Bazley's bounds for two particles in a three-dimensional trap, with Lorentzian repulsion

Two particles in ℝ³ have H = ½(p₁² + p₂² + r₁² + r₂²) + V in oscillator units, with V = 2/(0.25 + r²) at distance r. E is the second level with relative angular momentum 2 (as for bosons) and an unexcited centre of mass.

Bounds are rounded outwards (lower ones down, upper ones up). Gaps and other percentages come from the printed numbers.

Write the state as f(r) times the free r² exp(−r²/4). On f, H = 5 + K + V, and means ⟨…⟩ have the weight r⁶ exp(−r²/2). Here Krᵏ = k rᵏ − k(k + 5) rᵏ⁻², so Kr² = −14 + 2r² and Kr⁴ = −36r² + 4r⁴. ⟨Krᵏ⟩ = 0 gives ⟨r²⟩ = 7, ⟨r⁴⟩ = 63, ⟨r⁶⟩ = 693, ⟨r⁸⟩ = 9009 and ⟨r¹⁰⟩ = 135135.

K has eigenfunctions f₀ = 1, f₁ = 1 − (1/7)r² and f₂ = 1 − (2/7)r² + (1/63)r⁴, at 0, 2 and 4, and ⟨f₁²⟩ = ⟨1 − (2/7)r² + (1/49)r⁴⟩ = 1 − 2 + 9/7 = 2/7 and ⟨f₂²⟩ = ⟨1 − (4/7)r² + (50/441)r⁴ − (4/441)r⁶ + (1/3969)r⁸⟩ = 1 − 4 + 50/7 − 44/7 + 143/63 = 8/63. If P projects on the first n, Schwarz's inequality gives Bazley's V ≥ P(PV⁻¹P)⁻¹P. K plus this smaller operator is an n × n matrix with all other levels untouched, so its levels are lower bounds. V⁻¹ = (0.25 + r²)/2 needs
⟨f₀|0.25 + r²|f₀⟩ = ⟨1/4 + r²⟩ = 1/4 + 7 = 29/4
⟨f₀|0.25 + r²|f₁⟩ = ⟨1/4 + (27/28)r² − (1/7)r⁴⟩ = 1/4 + 27/4 − 9 = −2
⟨f₁|0.25 + r²|f₁⟩ = ⟨1/4 + (13/14)r² − (55/196)r⁴ + (1/49)r⁶⟩ = 1/4 + 13/2 − 495/28 + 99/7 = 45/14
⟨f₀|0.25 + r²|f₂⟩ = ⟨1/4 + (13/14)r² − (71/252)r⁴ + (1/63)r⁶⟩ = 1/4 + 13/2 − 71/4 + 11 = 0
⟨f₁|0.25 + r²|f₂⟩ = ⟨1/4 + (25/28)r² − (731/1764)r⁴ + (11/196)r⁶ − (1/441)r⁸⟩ = 1/4 + 25/4 − 731/28 + 1089/28 − 143/7 = −8/7
⟨f₂|0.25 + r²|f₂⟩ = ⟨1/4 + (6/7)r² − (479/882)r⁴ + (1/9)r⁶ − (143/15876)r⁸ + (1/3969)r¹⁰⟩ = 122/63.
Normalized, V⁻¹ ≈ [[3.625, −1.871, 0], [−1.871, 5.625, −3.000], [0, −3.000, 7.625]], which is inverted before rounding.
For n = 2, inverting and adding K gives [[0.3330, 0.1108], [0.1108, 2.2146]], with second eigenvalue 1.2738 + √(0.9408² + 0.1108²) ≈ 2.221 < 4, so E − 5 ≥ 2.221.
For n = 3, inverting and adding K gives [[0.3524, 0.1483, 0.0584], [0.1483, 2.2874, 0.1131], [0.0584, 0.1131, 4.1756]], with second eigenvalue 2.291 < 6, so E − 5 ≥ 2.291.

Rayleigh–Ritz in the same functions gives upper bounds. Here are the bounds on E − 5, with gaps relative to V's shift of this level, about 0.342.
n | lower | upper | gap
2 | 2.221 | 2.376 | 45%
3 | 2.291 | 2.349 | 17%
4 | 2.316 | 2.345 | 8.5%
8 | 2.3381 | 2.3418 | 1.1%
16 | 2.34124 | 2.34158 | 0.099%
32 | 2.341543 | 2.341561 | 0.0053%
The last step divides the gap by 0.099/0.0053 ≈ 19, and 96% of the rest is the lower bound's, measured from the middle of the final enclosure. Inner projections and Rayleigh–Ritz on 16 powers of r, odd ones included (0.12 s), give 2.341560277 ≤ E − 5 ≤ 2.341560321. Altogether 7.341560277 ≤ E ≤ 7.341560321.